Lower bounds from spin-reflection positivity for a 12-site piece of the triangular lattice in the attractive Hubbard model

The sites, with one orbital each, lie on a triangular grid:

 1       2   3
   4   5   6   7
     8       9
  10  11  12

The 18 nearest-neighbour bonds are 2–3, 4–5–6–7, 10–11–12, 1–4, 2–5, 2–6, 3–6, 3–7, 4–8, 5–8, 6–9, 7–9, 8–10, 8–11 and 9–12. The Hamiltonian is H = −t Σ hᵢⱼ + U Σ nᵢ↑nᵢ↓, where hᵢⱼ = Σσ (c†ᵢσ cⱼσ + h.c.) hops along a bond. Here t = 1 and U = −4, so energies are in units of t.

E(N) is the lowest energy of this finite lattice model with N electrons. We certify E(12) and its even neighbours.

Bounds are rounded outwards (lower ones down, upper ones up), unless marked ≈. Differences and percentages come from the printed numbers.

Every multiplet of 12 electrons has a state with six of each spin. Its amplitudes form a 924×924 matrix W, indexed by the up and down occupations a and b. H acts as L(W) = TW + WT + D∘W, where T is the one-body operator for six spinless fermions, ∘ multiplies entries and D(a, b) = −4a·b. So D is minus a Gram matrix.

Replacing a Hermitian W by |W| can't raise that term and changes no other, so some lowest state has W₀ ⪰ 0 (Lieb). If W ≻ 0 and L(W) ⪰ eW, then E(12) tr(W₀W) = tr(W₀L(W)) ≥ e tr(W₀W). This matrix form of Barta's bound needs only 924×924 factorizations for 853,776 amplitudes. The one-electron levels are −3.412, −2.496, −1.692, −0.885, −0.329, −0.034, 0.641, 1.196, 1.547, 1.566, 1.739 and 2.160. W = 1 has L(W) = 2T − 24, so the lowest six give e ≈ 2×(−8.848) − 24 = −41.696. The best determinant found gives −31.29693 and a converged Lanczos vector −33.06115. Errors below are measured from the latter, as shares of the correlation energy between the two, 1.76422.

The matrix exp(−βT) is a number-projected BCS state, and multiplying its entries by exp(−gD), a Gutzwiller factor, keeps it positive. With tr W² = 1 and δ = 10⁻⁷ added to the diagonal, the largest e and the Rayleigh quotient bracket E(12) (a dash is below −100):

β | g = 0 | g = 0.05 | g = 0.1 | g = 0.2 | g = 0.3
0.3 | [−35.2, −31.1] | [−35.9, −30.5] | [−36.6, −29.8] | [−37.9, −28.3] | [−38.9, −27.1]
0.5 | [−62, −32.0] | [−34.2, −32.0] | [−34.9, −31.6] | [−36.3, −30.2] | [−37.6, −28.6]
0.7 | [–, −31.9] | [−46, −32.40] | [−33.89, −32.39] | [−35.3, −31.3] | [−36.7, −29.7]
1.5 | [–, −30.8] | [−77, −31.9] | [−45, −32.66] | [−35.9, −32.61] | [−35.8, −31.2]
3 | [–, −30.2] | [−91, −31.4] | [−60, −32.28] | [−52, −32.56] | [−53, −31.5]
10 | [–, −30.0] | [–, −31.3] | [–, −32.13] | [–, −32.46] | [–, −31.4]

The best lower bound here, at β = 0.7 and g = 0.1, errs by 47%, and the best upper bound, at β = 1.5 and g = 0.1, by 23%. The latter state's own lower bound is worse than that of W = 1. Lanczos vectors grown from W = 1 needn't be positive, so δ is tuned for their lower bounds.

steps | least eigenvalue of W | δ | E(12) ≥ | error | E(12) ≤ | error
4 | −0.02 | 0.1 | −37.04 | 226% | −31.546 | 86%
8 | −0.008 | 0.1 | −35.27 | 125% | −32.776 | 16%
12 | −0.006 | 0.1 | −37.27 | 239% | −33.011 | 2.8%
16 | −8×10⁻⁴ | 0.01 | −35.97 | 165% | −33.0525 | 0.49%
24 | −5×10⁻⁵ | 0.001 | −34.11 | 59% | −33.06075 | 0.023%
32 | 5×10⁻⁶ | 10⁻⁴ | −33.43 | 21% | −33.06113 | 0.0011%

After 112 Lanczos steps, W's eigenvalues begin 0.725, 0.295, 0.237, 0.201 and 0.181. With δ = 10⁻⁹ it proves −33.06116 ≤ E(12) ≤ −33.06115, in 14 s. Other sectors go the same way.

N | size of W | free electrons | E(N) ≥ | E(N) ≤ | E(N) − E(N − 2)
6 | 220 | −15.200 | −20.1716 | −20.1715 | –
8 | 495 | −16.970 | −24.9479 | −24.9478 | [−4.7764, −4.7762]
10 | 792 | −17.628 | −29.1913 | −29.1912 | [−4.2435, −4.2433]
12 | 924 | −17.696 | −33.0612 | −33.0611 | [−3.8700, −3.8698]
14 | 792 | −16.414 | −36.3195 | −36.3194 | [−3.2584, −3.2582]
16 | 495 | −14.022 | −39.0495 | −39.0494 | [−2.7301, −2.7299]

So at N = 12 the next pair costs 0.6114 to 0.6118 more than the last, against 1.350 for free electrons.